Proving the ground-state spin of a seven-site cluster with 10 bonds as a hopping varies

The seven sites have one orbital each, and the 10 bonds are 1–2–3–4–5–6, 1–3, 1–7, 3–5, 3–6 and 3–7. The Hamiltonian is H = −t Σ hᵢⱼ + U Σ nᵢ↑nᵢ↓, where hᵢⱼ = Σσ (c†ᵢσ cⱼσ + h.c.) hops along a bond. Here t = −1 and U = 4, so energies are in units of |t|.

Let H(λ) be this Hamiltonian with the hopping on 1–3 and 3–5 multiplied by λ. E(S) is the finite model's lowest energy with eight electrons and total spin S. Which spin is lowest at each point of 0.8 ≤ λ ≤ 2.4?

Lower bounds are rounded down, intervals where the spin is proved are rounded inwards, and those that contain a crossing outwards. Percentages come from the printed intervals.

Values on a grid prove nothing in between, but each E is a minimum of functions linear in λ, and so is concave. It therefore lies above the chord through any two lower bounds, between their points, and below the straight line ⟨H(λ)⟩ of any one trial state, whose slope is that state's hopping energy on the scaled bonds per unit λ. The lower bounds below come from verified Cholesky factorizations (the numbers of multiplets are 490 for S = 0 and 588 for S = 1; 1 s in all), and the lines from the lowest state at each point, rounded upwards.

λ | E(0) ≥ | line above E(0) | E(1) ≥ | line above E(1) | other spins ≥
0.8 | −2.0346 | −0.6866 − 1.6849λ | −2.0535 | −0.7184 − 1.6687λ | −0.5643
1.2 | −2.7392 | −0.5376 − 1.8345λ | −2.7492 | −0.5808 − 1.8068λ | −1.0719
1.4 | −3.1130 | −0.4495 − 1.9024λ | −3.1170 | −0.498 − 1.8706λ | −1.4263
1.5 | −3.3049 | −0.4025 − 1.9348λ | −3.3056 | −0.4534 − 1.9013λ | −1.6221
1.6 | −3.5000 | −0.3538 − 1.9662λ | −3.4972 | −0.4067 − 1.9315λ | −1.8275
1.75 | −3.7983 | −0.2777 − 2.0117λ | −3.7903 | −0.3332 − 1.9754λ | −2.1502
2 | −4.3103 | −0.1443 − 2.0829λ | −4.2930 | −0.2021 − 2.0453λ | −2.7169
2.4 | −5.1644 | 0.0809 − 2.1855λ | −5.1321 | 0.0247 − 2.1486λ | −3.6735

The lines above E(0) from λ = 2 and 2.4 meet at λ ≈ 2.1949, at a height of −4.7161. The nearest rival chord, under E(1), is at −4.7019 there and clears both ends too, so S = 0 on that whole interval. Between λ = 1.6 and 1.5, the chord under E(1) minus the line −0.3538 − 1.9662λ above E(0) goes from 0.00252 to −0.0025, which gives S = 0 from 1.6 down to 1.550. The points were chosen one at a time, each near the middle of a long stretch that was still open. Using every interval's chords and the lines from its two ends, they decide this much:

point added | proved | share of the range left open
0.8 and 2.4 | S = 1 on (0.8, 0.86); S = 0 on (2.28, 2.4) | 89%
1.5 | S = 1 on (0.8, 0.928) and (1.495, 1.502); S = 0 on (2.194, 2.4) | 79%
2 | S = 1 on (0.8, 0.928) and (1.495, 1.504); S = 0 on (1.842, 2.4) | 57%
1.2 | S = 1 on (0.8, 1.323) and (1.472, 1.504); S = 0 on (1.842, 2.4) | 30%
1.6 | S = 1 on (0.8, 1.323) and (1.472, 1.509); S = 0 on (1.548, 1.708) and (1.817, 2.4) | 19%
1.4 | S = 1 on (0.8, 1.509); S = 0 on (1.548, 1.708) and (1.817, 2.4) | 9.3%
1.75 | S = 1 on (0.8, 1.509); S = 0 on (1.548, 2.4) | 2.4%

The triplet and the singlet cross somewhere in 1.509 ≤ λ ≤ 1.548. At λ = 1.5 their lines' slopes are −1.9013 and −1.9348, so raising λ favours the singlet.